13 repelling beads joined by 20 springs

Classical beads a to m move in a plane. Each of the springs ab, ai, bc, be, bg, cd, cl, de, dm, ef, ek, fg, fj, fm, gh, gl, hi, ij, ik, lm has the energy r²/2, and each of the 78 pairs of beads adds 1/r², r being their distance. Springs can cross. Enclose the lowest energy E₀.

Bounds are rounded outwards (lower ones down, upper ones up), the best c down, and energies in other dimensions up. Unless stated otherwise, gaps come from the printed bounds.

For any w > 0, 1/r² ≥ m(w) − wr²/2 with m = √(2w), and equality at w = 2/r⁴. Giving each pair a weight w leaves Σ m(w) plus a quadratic form in the positions, with the matrix Ω = L − L(w), where L is the springs' graph Laplacian and L(w) that of the weights. So Ω ⪰ 0 proves E₀ ≥ Σ m(w).

Equal weights. The degrees are 2, 4, 3, 3, 4, 4, 4, 2, 4, 2, 2, 3, 3, and det(λ − L) = λ(λ³ − 9λ² + 22λ − 13)(λ³ − 9λ² + 24λ − 19)²(λ³ − 13λ² + 50λ − 53). Its lowest nonzero root, 0.8716, must cover the eigenvalue 13w of L(w), so w = 0.06704 (rounded down) and E₀ ≥ 28.56.

Paths. There are 20, 34, 20, 4 pairs at graph distances D = 1, 2, 3, 4. Try w = c/D⁴. By Cauchy–Schwarz a pair's r² is at most D times the sum of r² along a shortest path, so it loads each spring there by c/D³, shared equally among such paths. The loads, divided by c, are
ab ek fj gh: 1 + 4/8 + 4/27 + 1/64 = 1.6638
be bg ef fg: 1 + 4/8 + (10/3)/27 + (6/7)/64 = 1.6368
ai hi ij ik: 1 + 4/8 + (5/3)/27 + (2/7)/64 = 1.5662
bc de fm gl: 1 + 3/8 + 4/27 + 1/64 = 1.5388
cd cl dm lm: 1 + 2/8 + 2/27 + (6/7)/64 = 1.3375
Loads up to 1 keep Ω ⪰ 0, so c ≈ 0.6010. The unrounded c gives m ≈ 1.0964, 0.2741, 0.1218, 0.0685 and E₀ ≥ 33.95. Testing Ω directly allows c = 0.717, for 37.08.

Free weights. E is convex in the Gram matrix of the beads, so its minimum in 12 dimensions is easy to find, and its unrounded distances give the best w, here rounded down.
pairs | D | r | w | m | r in 2D
ab ek fj gh | 1 | 1.436 | 0.47 | 0.9695 | 1.43–1.81
ai hi ij ik | 1 | 1.433 | 0.473 | 0.9726 | 1.08–2.01
bc de fm gl | 1 | 1.416 | 0.497 | 0.9970 | 1.50–1.77
be bg ef fg | 1 | 1.447 | 0.456 | 0.9550 | 1.11–1.91
cd cl dm lm | 1 | 1.346 | 0.608 | 1.1027 | 1.09–1.57
ac dk hl jm | 2 | 2.839 | 0.0307 | 0.2478 | 2.97–3.36
ae ag bh bk ej fh fk gj | 2 | 2.202 | 0.0851 | 0.4126 | 1.26–3.16
ah ak hj jk | 2 | 1.926 | 0.145 | 0.5385 | 1.25–2.70
aj hk | 2 | 2.723 | 0.0363 | 0.2694 | 1.92–3.40
bd bl ce cg df em fl gm | 2 | 1.988 | 0.128 | 0.5060 | 1.31–2.49
bf eg | 2 | 2.046 | 0.114 | 0.4775 | 1.18–2.79
bi ei fi gi | 2 | 2.108 | 0.101 | 0.4494 | 1.73–2.78
cm dl | 2 | 1.904 | 0.152 | 0.5514 | 1.16–2.43
ad al ch ck dj hm jl km | 3 | 3.264 | 0.0176 | 0.1876 | 2.53–4.18
af bj eh gk | 3 | 2.763 | 0.0343 | 0.2619 | 1.25–3.63
bm cf dg el | 3 | 2.429 | 0.0574 | 0.3388 | 1.07–3.23
ci di il im | 3 | 3.394 | 0.015 | 0.1732 | 3.23–4.19
am cj dh kl | 4 | 3.639 | 0.0114 | 0.1510 | 2.39–4.54
Ω has the diagonal 0.449, 1.388, 0.729, 0.729, 1.388, 1.388, 1.388, 0.449, 1.644, 0.449, 0.449, 0.729, 0.729, and exact elimination finds only the positive pivots 0.449, 0.762, 0.441, 0.493, 0.510, 1.15, 0.793, 0.01, 0.296, 0.003, 0.002, 0.008. So E₀ ≥ 40.07. Weights of 14 digits (0.02 s) give 40.10, and with the best of 150 descents in 2D,
40.10 ≤ E₀ ≤ 45.86.

Relative to the upper bound, the gap is 38% with equal weights, 26% with paths, 19% with the best c and 13% with free weights. The relaxed optimum spans 3 dimensions (numerically), with Σx² = 18.9, 7.61, 7.61 along its principal axes. The trial has Σx² = 25.5, 14.2. Of the gap, from unrounded values, 1.8% is the quadratic form Ω, and the tangents lose 98.2%, led by the rows of ae (11.4%), bm (11.1%) and ah (9.8%). The best energies found in 1D (83.54) and in 3D (40.11) obey the same bound.